A Delsarte–Yudin test of the harmonic frame {0, 1, 3, 6} modulo 9 as a ground state of 1/(r² + 2) on ℂP³

N = 9 pure states of a system with 4 levels act as classical particles. Unit vectors x and y have the distance r = √(1 − |⟨x,y⟩|²). The energy E sums 1/(r² + 2) over all 36 pairs, and E₀ is its minimum. The candidate is the states with amplitudes ω^(ja)/√4, where ω = exp(2πi/9), a runs over 0, 1, 3, 6, and j = 0, …, 8.

Bounds are rounded outwards (lower ones down, upper ones up). Unlike other decimals, differences from a bound (also as percentages) use its printed value.

Among the a, the differences 1, 2, …, 4 modulo 9 occur 1, 1, 3, 1 times. So |Σ ω^(ja)|² = 1, 1, 7, 1 for j = 1, …, 4, and dividing by 16 gives the squared overlaps.

With t = |⟨x,y⟩|², a pair has f(t) = 1/(3 − t). The zonal polynomials of ℂP³ are P₁ = (4t − 1)/3, P₂ = (15t² − 10t + 1)/6, P₃ = (56t³ − 63t² + 18t − 1)/10, … Decimals are calculated from unrounded values, and then rounded.
t | partners n | f | P₁ | P₂ | P₃
1/16 | 6 | 16/47 | −1/4 | 37/512 | −11/1024
7/16 | 2 | 16/41 | 1/4 | −43/512 | −253/5120
So E/N = ½ Σ n f = 2720/1927. The candidate's structure factors S_k = 1 + Σ n P_k are S₁ = 0, S₂ = 81/64, S₃ = 1071/1280, so it's a 1-design. Any configuration's S_k are sums of squares, and for h = Σ c_k P_k,
2E/N = 9c₀ − h(1) + Σ n (f − h) + Σ_(k≥1) c_k S_k.
A bound needs h ≤ f and c₁, c₂, … ≥ 0.

Interpolating f at its own 1/16, 1/16, 7/16, 7/16 gives Newton coefficients 16/47, 256/2209, 4096/90569, 65536/3713329, and h = 0.3655588 + 0.1067746 P₁ + (81920/3713329) P₂ + 0.003151581 P₃. It proves E₀/N ≥ 1.39624, and misses the candidate by (c₂S₂ + c₃S₃)/2 ≈ 0.0153.

With S₁ = 0 the 8 partners have the mean t = 5/32, so Jensen's inequality suggests a tangent there. At t = 5/32, f = 32/91 and f′ = 1024/8281, so the tangent is h = 3008/8281 + (768/8281) P₁. The slack f − h = (1024/8281)(t − 5/32)²/(3 − t) is nonnegative on [0, 1). Hence E₀/N ≥ (9c₀ − h(1))/2 = (9 × 3008/8281 − 3776/8281)/2, and
1.40659 ≤ E₀/N ≤ 1.41153.

These bounds differ by 0.00494, which is 9.7% of the 0.0508 saved over random positions. Of the slack, 22.5% comes from t = 1/16 and 77.5% from t = 7/16. The candidate is not a ground state: numerical descent reaches a verified E/N ≤ 1.40674, which is below the candidate's E/N by 0.00478, or 97% of the gap. So 1.40659 ≤ E₀/N ≤ 1.40674.